Weighted clusters for the spin-1/2 XXZ model in a field on the doubly decorated triangular lattice, J = (1, 1), Δ = 0.5, h = 0.4

Spins 1/2 sit on the infinite triangular lattice with two extra sites in a row on every bond. Its 2D cell has seven sites (A, B1 to B6), and B2(−1,0) is B2 shifted by (−1,0) cells. Each cell's nine bonds form two symmetry classes:
class 1, J₁ = 1: A–B1, A–B2, A–B3, A–B4, A–B5, A–B6 (making six-arm stars)
class 2, J₂ = 1: B1–B2(−1,0), B3–B5(0,1), B4–B6(−1,1) (making dimers)
H = Σ J (SˣᵢSˣⱼ + SʸᵢSʸⱼ + Δ SᶻᵢSᶻⱼ) − h Σ Sᶻᵢ counts each bond once, with Δ = 0.5, h = 0.4 and ħ = 1. Bound the ground-state energy per site, e.

Bounds are rounded outwards (lower ones down, upper ones up), and the levels in the term-by-term sum down. Gaps and percentages come from the printed numbers.

Let t₁, t₂ be the means of ⟨SˣSˣ + SʸSʸ⟩ over each class, z₁, z₂ those of ⟨SᶻSᶻ⟩ over each class and m(A), m(B) those of ⟨Sᶻ⟩ over each letter's sites. Then e = (6/7)t₁ + (3/7)t₂ + (3/7)z₁ + (3/14)z₂ − (2/35)m(A) − (12/35)m(B). Let each bond take the field (1/15)|J| from an A site and 0.2 |J| from a B site. One bond splits by its total Sᶻ, with levels −0.125 ± √(0.5² + (1/15)²), −1/120, 31/120 in class 1; −0.625, 0.375, −0.075, 0.325 in class 2. Term by term, e ≥ −(6/7) × 0.6295 − (3/7) × 0.625 > −0.8075.

Any state bounds e from above. These repeat a unit along the given cell vectors, perhaps with commuting or disjoint gates on top, so that interval arithmetic can evaluate them on the infinite lattice.
optimized unit | repeated by | e ≤
21 unentangled spins | (1,1) (1,−2) | −0.3306
21 spins with 27 commuting gates exp(−iθSᶻSᶻ), one a bond, in local axes | (1,1) (1,−2) | −0.4022
one 13-site and one 8-site cluster | (1,1) (1,−2) | −0.3897
one 13-site and one 8-site cluster joined by three 4-site and two 2-site gates | (1,1) (1,−2) | −0.4097

For Anderson's cluster bound, spread one cell's total couplings, 6 for t₁, 3 for t₂, 3 for z₁, 1.5 for z₂, −0.4 for m(A) and −2.4 for m(B), over the matching terms in a cluster, to make an operator W. Averaged over its symmetry copies, ⟨W⟩ = 7e in the ground state, so e ≥ λ/7 for its lowest eigenvalue λ. The weights can be tuned, and other terms added with weights that cancel over equivalent places, since neither changes that average. These are six of 45 clusters tried with tuned weights, each the best trade-off of bound and simplicity in its size range, except IV, picked as a weaker contrast:
I, B1 with its two neighbours and two further sites: B1, A, B2(−1,0), B4, B5
II, A with five of its six neighbours and one further site: A, B1, B3, B6, B4, B5, B2(−1,0)
III, B1 with its two neighbours and six further sites: B1, A, B2(−1,0), B2, B1(1,0), B4, B5, B3, B6
IV, a 9-site ring: A, B1, B2(−1,0), A(−1,0), B6(−1,0), B4(0,−1), A(0,−1), B3(0,−1), B5
V, A with its six neighbours and five further sites: A, B1, B2, B3, B6, B1(1,0), B4, B5, B3(0,−1), B6(−1,1), B5(0,1), B4(1,−1)
VI, A with its six neighbours and six further sites: A, B1, B2, B3, B4, B5, B6, B1(1,0), B2(−1,0), B3(0,−1), B5(0,1), B4(1,−1), B6(−1,1)

The table has certified lower bounds on e, with the number of free weights in brackets. The gap is from a row's best bound to the best trial state's energy, relative to that energy's magnitude, 0.4097.
cluster | sites | bonds by class | equal weights | tuned weights | added pair terms | added three-site terms | gap | seconds
I | 5 | 3+1 | −0.5764 | −0.5134 (4) | none free | −0.5120 (5) | 25% | 0.2
II | 7 | 5+1 | −0.5664 | −0.4805 (7) | −0.4723 (13) | −0.4706 (39) | 15% | 0.7
III | 9 | 6+2 | −0.5203 | −0.4627 (4) | −0.4526 (10) | −0.4514 (34) | 10% | 3
IV | 9 | 6+3 | −0.4852 | none free | none free | none free | 18% | 0.2
V | 12 | 6+5 | −0.4577 | −0.4480 (16) | −0.4461 (58) | not run | 8.9% | 5
VI | 13 | 6+6 | −0.4489 | −0.4448 (1) | none free | not run | 8.6% | 3
On VI, tuned weights close 10% of the gap from −0.4489 and added pair terms none. The 7 sites of II beat the 9 of IV by 0.0146.

Number the sites of VI from 1 to 13. Each row's terms share its weight evenly.
for | terms | equal weight | mean in a ground state of that W | tuned weight
t₁ | 1–2, 1–3, 1–4, 1–5, 1–6, 1–7 | 6 | −0.251 | 6
t₂ | 2–9, 3–8, 4–11, 5–13, 6–10, 7–12 | 3 | −0.337 | 3
z₁ | 1–2, 1–3, 1–4, 1–5, 1–6, 1–7 | 3 | −0.050 | 3
z₂ | 2–9, 3–8, 4–11, 5–13, 6–10, 7–12 | 1.5 | −0.108 | 1.5
m(A) | 1 | −0.4 | 0.050 | −0.4
m(B) | 2, 3, 4, 5, 6, 7 | −1.2 | 0.017 | −1.5
m(B) | 8, 9, 10, 11, 12, 13 | −1.2 | 0.225 | −0.9
Equal weights let m(B) be 0.017 on site 2 but 0.225 on the equivalent site 8. Tuning gives these two terms the weights −0.25 and −0.15, and both means become 0.039 in a mixture of the tuned W's lowest states. For total Sᶻ = −3/2, −1/2, 1/2, 3/2, 5/2, W's lowest levels are −2.6037, −2.9703, −3.1139, −3.1004, −2.9971, and no other sector goes below the least of them. With these rounded weights, interval Cholesky factorization proves W ≥ −3.1140, so e ≥ −0.4449. The table's −0.4448 comes from a separate certificate, with the weights tuned to seven decimals.

The best lower bound is the table's entry for VI with tuned weights, whose certificate isn't printed. So −0.4448 ≤ e ≤ −0.4097, which is 0.0791 to 0.1142 below the unentangled state's −0.3306. Diagonalizing 14 sites with periods (1,0) (1,−2) gives an uncertified −0.3969, which the upper bound rules out for the infinite lattice.
uncertified mean | optimum of cluster VI | best trial state | difference × coefficient in e
t₁ | −0.2296 | −0.2122 | 0.0149
t₂ | −0.4063 | −0.3478 | 0.0251
z₁ | −0.0551 | −0.0518 | 0.0014
z₂ | −0.1634 | −0.1219 | 0.0089
m(A) | 0.0291 | 0.0046 | 0.0014
m(B) | 0.0392 | 0.0880 | −0.0167
The last column adds up to 0.0350, which differs from cluster VI's gap of 0.0351 owing to rounding.

Retuning cluster V, without added terms, at other values of h gives these bounds, beside some of its uncertified means:
h | e ≥ | m(A) | m(B)
0 | −0.4383 | 0.00 | 0.00
0.2 | −0.4396 | 0.01 | 0.02
0.6 | −0.4650 | −0.01 | 0.15
0.8 | −0.4972 | −0.05 | 0.26
1.2 | −0.6092 | −0.12 | 0.42
Used as a trial state at another h, the original ground state has energy e + (−(1/7)m(A) − (6/7)m(B))(h − 0.4), which can't be below that row's bound. Since e ≤ −0.4097, h = 0.8 gives (1/7)m(A) + (6/7)m(B) ≤ (−0.4972 + 0.4097)/(−0.4) ≤ 0.219 and h = 0 gives (1/7)m(A) + (6/7)m(B) ≥ (−0.4383 + 0.4097)/0.4 ≥ −0.072.